Boundary terms in a cluster bound for the spinless t–V model on the diamond lattice at n = 1/2

Spinless fermions move on an infinite three-dimensional lattice with sites A and B in each cell. Each cell's bonds, with the far end's cell offset in brackets, are A–B, B–A(1,0,0), B–A(0,1,0), B–A(0,0,1). Each site has four bonds.

  H = Σ_bonds [−t T_ij + V q_i q_j],

with T_ij = c†_i c_j + h.c. and q_i = n_i − ½. Here t = 1 and V = 1. There are n = 1/2 fermions per site, or 1 per cell, and e is the ground-state energy per site.

Take the cluster A001 B001 A002 B010 A011 B011 A101, with sites numbered 1 to 7 in that order. Sites are named by position, so B100 is site B of cell (1,0,0). Which equalities between the means of equivalent operators raise its lower bound on e most, once the weights of H's own terms are optimized?

Bounds are rounded outwards (lower ones down, upper ones up). Gaps and percentages come from the printed numbers.

Averaging a ground state over the lattice's symmetries keeps its energy and gives equivalent terms equal means. All sites are equivalent. So if a cluster operator h has the same total coefficient, for each type of term, as one cell of H, then 2e = ⟨h⟩, which is at least the lowest level λ of h over all sectors of particle number. Particle–hole symmetry makes a chemical potential unnecessary. A cluster's means refer to the lowest state of h, or to a mixture if there are several. The cluster has the bonds 12 23 25 27 45 56. Equal weights give
  h = −(2/3)(T_12 + T_23 + T_25 + T_27 + T_45 + T_56) + (2/3)(q_1 q_2 + q_2 q_3 + q_2 q_5 + q_2 q_7 + q_4 q_5 + q_5 q_6),
and e ≥ −1.2979. The largest sector has 35 states. Some of the means that should agree are (uncertified)
  T_12 0.530, T_25 0.260, T_27 0.530, T_45 0.663;
  q_1 q_2 −0.126, q_2 q_5 −0.049, q_2 q_7 −0.126, q_4 q_5 −0.144.
The optimized weights round to
  h = −3.01(T_12 + T_23 + T_27)/3 − 0.84 T_25 − 0.15(T_45 + T_56)/2 + 2.13(q_1 q_2 + q_2 q_3 + q_2 q_7)/3 + 1.87 q_2 q_5.
With 0, 1, 2, … fermions the lowest levels are about 1.00, −2.316, −2.360, −2.360, −2.360, −2.360, −2.316, 1.00. The proved minimum gives e ≥ −2.3601/2 ≥ −1.1801.

Upper bounds come from trial states. Uncorrelated sites, filled at random, have energy 0. A Hartree–Fock state (densities that differ by up to 0.43 on equivalent sites) gives e ≤ −1.0110. Separate rods holding 19/24 of the bonds, in matrix-product states of bond dimension 50, give e ≤ −0.9027. A gap is the distance from a lower bound to −1.0110, relative to the energy 1.0110 gained over the uncorrelated sites.

If operators F and G are equivalent in the lattice, a multiple of F − G may be added to h, and the best one forces ⟨F⟩ = ⟨G⟩. Below, operators are averaged over the permutations generated by (1 3)(4 6). For the five types of operator whose means disagree most, among simple ones on up to three orbitals, imposing just the most violated relation gives
  q_2 T_46 − q_1 T_37, with mean 0.162: e ≥ −1.1672;
  q_4 T_13 − q_1 T_46, with mean 0.125: e ≥ −1.1776;
  q_4 T_17 − q_7 T_46, with mean 0.125: e ≥ −1.1776;
  q_1 q_3 − q_4 q_6, with mean 0.113: e ≥ −1.1763;
  q_2 T_57 − q_5 T_46, with mean 0.090: e ≥ −1.1770.
Each step below makes such trials and keeps the best, reoptimizing all coefficients. An arrow is a translation, and ~ another symmetry.
step | F | G | their sites | ⟨F⟩, ⟨G⟩ before | both after | lower bound | its rise as a share of the starting gap
1 | q_2 T_46 | q_1 T_37 | B001 B010 B011 ~ A001 A002 A101 | 0.058, −0.104 | −0.031 | −1.1672 | 7.6%
2 | q_4 T_26 | q_7 T_13 | B010 B001 B011 ~ A101 A001 A002 | −0.003, −0.054 | −0.011 | −1.1659 | 0.8%
3 | q_1 q_3 | q_2 q_4 | A001 A002 ~ B001 B010 | 0.086, 0.042 | 0.044 | −1.1617 | 2.5%
4 | q_1 T_35 | q_1 T_57 | A001 A002 A011 ~ A001 A011 A101 | 0.013, −0.047 | −0.011 | −1.1597 | 1.2%
5 | q_2 T_46 | q_7 T_15 | B001 B010 B011 ~ A101 A001 A011 | 0.001, −0.029 | −0.003 | −1.1576 | 1.2%
6 | q_4 q_6 | q_5 q_7 | B010 B011 ~ A011 A101 | 0.109, 0.047 | 0.052 | −1.1572 | 0.2%
7 | q_7 T_46 | q_4 T_17 | A101 B010 B011 ~ B010 A001 A101 | 0.116, 0.048 | 0.096 | −1.1572 | 0%
8 | q_7 T_24 | q_1 T_24 | A101 B001 B010 ~ A001 B001 B010 | 0.056, 0.004 | 0.036 | −1.1572 | 0%

At step 3 the largest mismatch, 0.068 between q_7 T_46 and q_4 T_17, would have gained almost nothing, against 0.0042 for the one kept.

Optimizing the weights of H's terms imposes 6 relations and gives −1.1801. Whole families add to that:
family | more relations | lower bound | share of that gap closed
+ q_i q_j | 6 | −1.1563 | 14%
+ q_k T_ij | 20 | −1.1577 | 13%
+ the families on up to two orbitals together | 7 | −1.1563 | 14%
+ the families on up to three orbitals together | 27 | −1.1557 | 14%
The single families' largest mismatches at the optimized weights are q_1 q_3 0.146 against q_4 q_6 0.033; q_2 T_46 0.058 against q_1 T_37 −0.104.
The family T_ij, with one relation, gains next to nothing alone and has no row. The last row took 0.4 s from a warm start, and the eight chosen relations reach 94% of its gain over their starting point.

The gap 0.1447 of the best bound splits among the terms of H by the difference of their uncertified means:
term | coefficient per site | mean in the bound | in the best trial state | part of the gap
T_ij | −2 | 0.4805 | 0.4155 | 0.130
q_i q_j | 2 | −0.0973 | −0.0900 | 0.015

Result: −1.1557 ≤ e ≤ −1.0110, a gap of 14%. The lower bound comes from adding the families on up to three orbitals together, by a separate certificate that is not shown.